Masses 1, 1 and 4 with charges 2, 3 and 1 in a 3D trap, at coupling 0.2

In the 3D continuum (ħ = 1), with no exchange symmetry imposed,
H = p₁²/2 + p₂²/2 + p₃²/8 + r₁² + 3r₂²/2 + r₃²/2 + 1.2/r₁₂ + 0.4/r₁₃ + 0.6/r₂₃.
Bound the lowest energy E.

Final and intermediate bounds are rounded outwards (lower ones down, upper ones up), with their coefficients rounded in the safe direction. Gaps come from the printed bounds.

1. No repulsion. Dropping the positive repulsion leaves independent oscillators, so E ≥ (3/2)(√2 + √3 + 1/2) ≥ 5.469.

2. Tangents. By convexity in r², g/r ≥ 3g/(2d) − gr²/(2d³):
d = 1.5: 1.2/r₁₂ ≥ 1.2 − 0.356r₁₂²/2
d = 1.5: 0.4/r₁₃ ≥ 0.4 − 0.119r₁₃²/2
d = 1.4: 0.6/r₂₃ ≥ 0.6428 − 0.219r₂₃²/2
The potential is then at least 2.2428 + Σ Kᵢⱼrᵢ·rⱼ/2, with K = [1.525, 0.356, 0.119; 0.356, 2.425, 0.219; 0.119, 0.219, 0.662].

3. A sum of squares. For symmetric B and the mass matrix M, Σ ‖(∇ⱼ + (Br)ⱼ)ψ‖²/(2mⱼ) ≥ 0 says that the kinetic energy plus r·BM⁻¹Br/2 is at least (3/2)Σ Bᵢᵢ/mᵢ. B = [1.22, 0.13, 0.07; 0.13, 1.54, 0.11; 0.07, 0.11, 1.58] leaves
K − BM⁻¹B = [0.018475, −0.004725, −0.00835; −0.004725, 0.033475, −0.00295; −0.00835, −0.00295, 0.0209],
which is diagonally dominant, hence nonnegative. Dropping it, E ≥ 2.2428 + (3/2)(1.22 + 1.54 + 1.58/4) ≥ 6.975.

4. A Gaussian trial state. In exp(−r·Cr/20), ⟨pᵢ²⟩ = 0.15Cᵢᵢ, and each Cartesian component has the covariance 5C⁻¹. A component of rᵢⱼ has the variance σ² = 5(C⁻¹ᵢᵢ + C⁻¹ⱼⱼ − 2C⁻¹ᵢⱼ), and ⟨1/rᵢⱼ⟩ = √(2/π)/σ. Take C = [12, 2, 1; 2, 15, 1; 1, 1, 15], whose leading minors are 12, 176, 2617, with C⁻¹ = [224, −29, −13; −29, 179, −10; −13, −10, 176]/2617.
Kinetic energy: 0.075(12 + 15 + 15/4) ≤ 2.3063
Trap: (15/2)(2·224 + 3·179 + 176)/2617 ≤ 3.3273
Repulsion: √(1046.8/π)·(1.2/√461 + 0.4/√426 + 0.6/√375) ≤ 1.9396
So E ≤ 2.3063 + 3.3273 + 1.9396 ≤ 7.574.

Result: 6.975 ≤ E ≤ 7.574. The gap is 28.5% of the trial energy's rise above step 1, 2.105.

Second case. With no exchange symmetry imposed,
H = p₁²/2 + p₂²/2 + p₃²/8 + r₁² + 3r₂²/2 + r₃²/2 + 3/r₁₂ + 1/r₁₃ + 1.5/r₂₃.

1. No repulsion. As in the last case.

2. Tangents. By convexity in r², g/r ≥ 3g/(2d) − gr²/(2d³):
d = 1.7: 3/r₁₂ ≥ 2.6470 − 0.611r₁₂²/2
d = 1.7: 1/r₁₃ ≥ 0.8823 − 0.204r₁₃²/2
d = 1.6: 1.5/r₂₃ ≥ 1.4062 − 0.367r₂₃²/2
The potential is then at least 4.9355 + Σ Kᵢⱼrᵢ·rⱼ/2, with K = [1.185, 0.611, 0.204; 0.611, 2.022, 0.367; 0.204, 0.367, 0.429].

3. A sum of squares. B = [1.05, 0.25, 0.11; 0.25, 1.39, 0.2; 0.11, 0.2, 1.21] leaves
K − BM⁻¹B = [0.016975, −0.0045, 0.005225; −0.0045, 0.0174, 0.001; 0.005225, 0.001, 0.010875],
which is diagonally dominant, hence nonnegative. Dropping it, E ≥ 4.9355 + (3/2)(1.05 + 1.39 + 1.21/4) ≥ 9.049.

4. A Gaussian trial state. Take C = [10, 3, 1; 3, 14, 2; 1, 2, 11], whose leading minors are 10, 131, 1399, with C⁻¹ = [150, −31, −8; −31, 109, −17; −8, −17, 131]/1399.
Kinetic energy: 0.075(10 + 14 + 11/4) ≤ 2.0063
Trap: (15/2)(2·150 + 3·109 + 131)/1399 ≤ 4.0637
Repulsion: √(559.6/π)·(3/√321 + 1/√297 + 1.5/√274) ≤ 4.2187
So E ≤ 2.0063 + 4.0637 + 4.2187 ≤ 10.289.

Result: 9.049 ≤ E ≤ 10.289. The gap is 25.7% of the trial energy's rise above step 1, 4.82.

Third case. With no exchange symmetry imposed,
H = p₁²/2 + p₂²/2 + p₃²/8 + r₁² + 3r₂²/2 + r₃²/2 + 6/r₁₂ + 2/r₁₃ + 3/r₂₃.

1. No repulsion. Dropping the positive repulsion leaves independent oscillators, so E ≥ (3/2)(√2 + √3 + 1/2) ≥ 5.46.

2. Tangents. By convexity in r², g/r ≥ 3g/(2d) − gr²/(2d³):
d = 2: 6/r₁₂ ≥ 4.5 − 0.75r₁₂²/2
d = 2: 2/r₁₃ ≥ 1.5 − 0.25r₁₃²/2
d = 2: 3/r₂₃ ≥ 2.25 − 0.375r₂₃²/2
The potential is then at least 8.25 + Σ Kᵢⱼrᵢ·rⱼ/2, with K = [1, 0.75, 0.25; 0.75, 1.875, 0.375; 0.25, 0.375, 0.375].

3. A sum of squares. B = [0.93, 0.33, 0.15; 0.33, 1.32, 0.2; 0.15, 0.2, 1.09] leaves
K − BM⁻¹B = [0.020575, 0, 0.003625; 0, 0.0137, 0.007; 0.003625, 0.007, 0.015475],
which is diagonally dominant, hence nonnegative. Dropping it, E ≥ 8.25 + (3/2)(0.93 + 1.32 + 1.09/4) ≥ 12.03.

4. A Gaussian trial state. Take C = [9, 4, 2; 4, 12, 3; 2, 3, 8], whose leading minors are 9, 92, 655, with C⁻¹ = [87, −26, −12; −26, 68, −19; −12, −19, 92]/655.
Kinetic energy: 0.075(9 + 12 + 8/4) = 1.725
Trap: (15/2)(2·87 + 3·68 + 92)/655 ≤ 5.382
Repulsion: √(262/π)·(6/√207 + 2/√203 + 3/√198) ≤ 7.038
So E ≤ 1.725 + 5.382 + 7.038 ≤ 14.15.

Result: 12.03 ≤ E ≤ 14.15. The gap is 24.4% of the trial energy's rise above step 1, 8.69.